The transverse-field Ising model on a 6-site fragment of the face-centred cubic lattice, at Γ = 2

With Pauli matrices on 6 sites, H = C − Γ Σ Xᵢ and C = Σ J ZᵢZⱼ over 10 bonds:
J = 1 on 1–2, 1–3, 2–3, 2–4, 2–5, 3–4, 3–6, 4–5, 4–6, 5–6
Bound the lowest energy E₀.

Bounds are rounded outwards (lower ones down, upper ones up), and the values g(b) are rounded down before they are summed. Errors come from the printed bounds.

C is least, −4, in 12 configurations, such as {3,5} down, which frustrates 1–2, 2–4, 4–6. So −4 − 6×2 = −16 ≤ E₀ ≤ −12, the energy with every X = 1. Give each site half of its bonds' energy, of size at most ½Σ|J|. Xᵢ anticommutes with that, so E₀ ≥ −√(2² + 1²) − 2×√(2² + 1.5²) − 3×√(2² + 2²) ≥ −15.722. That ignores frustration. Sharing out only 0.5C, and bounding the rest by C's minimum, E₀ ≥ −0.5×4 − √(2² + 0.5²) − 2×√(2² + 0.75²) − 3×√(2² + 1²) ≥ −15.042.

No off-diagonal element is positive, so E₀ ≥ min Hψ/ψ over configurations, for any ψ > 0 (Barta). Take ψ = r^(C/2) with r = 0.82. If flipping site i raises C by 2bᵢ, then Hψ/ψ = Σ g(bᵢ) with g(b) = −b/2 − 2×0.82ᵇ, which is at least −2.905 at b = 4, −2.603 at 3, −2.345 at 2, −2.14 at 1, −2 at 0, −1.94 at −1, −1.975 at −2, −2.128 at −3, −2.424 at −4. The worst configuration at each value of C:
C | configurations | down spins of the worst | Hψ/ψ
−4 | 12 | {3,5} | g(4) + g(3) + g(1) + 3g(0) ≥ −13.648
−2 | 14 | {1,4} | g(4) + g(2) + 2g(0) + 2g(−1) ≥ −13.13
0 | 16 | {1,5} | g(3) + g(2) + g(0) + g(−1) + 2g(−2) ≥ −12.838
2 | 14 | {2} | g(4) + g(0) + g(−1) + 2g(−2) + g(−3) ≥ −12.923
4 | 4 | {5} | g(3) + g(−1) + 3g(−2) + g(−4) ≥ −12.892
6 | 2 | {1} | g(2) + 2g(−2) + 2g(−3) + g(−4) ≥ −12.975
10 | 2 | {} | g(−2) + 2g(−3) + 3g(−4) ≥ −13.503
So Barta's bound is E₀ ≥ −13.648.

The eigenvector certifies −12.96721 ≤ E₀ ≤ −12.96720. It has mean X ≈ 0.93, and weight ≈ 0.41 on the 12 minima of C. Optimized Barta and Rayleigh bounds, with sizes counted after symmetry, and errors from that upper end relative to the 0.9672 that it gains below −12:
  log ψ ∝ C (1 parameter): −13.633 (69%) and −12.946 (2.2%)
  a weight per bond (6 parameters): −13.473 (52%) and −12.951 (1.7%)
  + ZᵢZⱼ at distance 2 (9 parameters): −13.023 (5.8%) and −12.96696 (0.025%)
  + any function of each bᵢ (14 parameters): −12.9723 (0.53%) and −12.96719 (<0.01%)
Minimizing ⟨H⟩ subject only to ⟨O†O⟩ ≥ 0 needs no enumeration. It gives −13.017 (5.1%; 31 moments) with O spanned by 1 and single Paulis, −13.017 (5.1%; 61 moments) with bond ZZ too and −12.96721 (<0.01%; 263 moments) with all bond strings.

The two simple lower bounds at other fields, each retuned, with wC shared out among the sites and the rest bounded by C's minimum:
Γ | w | anticommutation ≥ | r | Barta ≥ | E₀ ≤
0.25 | 0.05 | −5.39 | 0.52 | −4.94 | −4.64
1 | 0.25 | −9.53 | 0.721 | −8.37 | −7.64
3 | 0.75 | −20.57 | 0.866 | −19.25 | −18.68
10 | 1 | −60.87 | 0.9532 | −60.45 | −60.23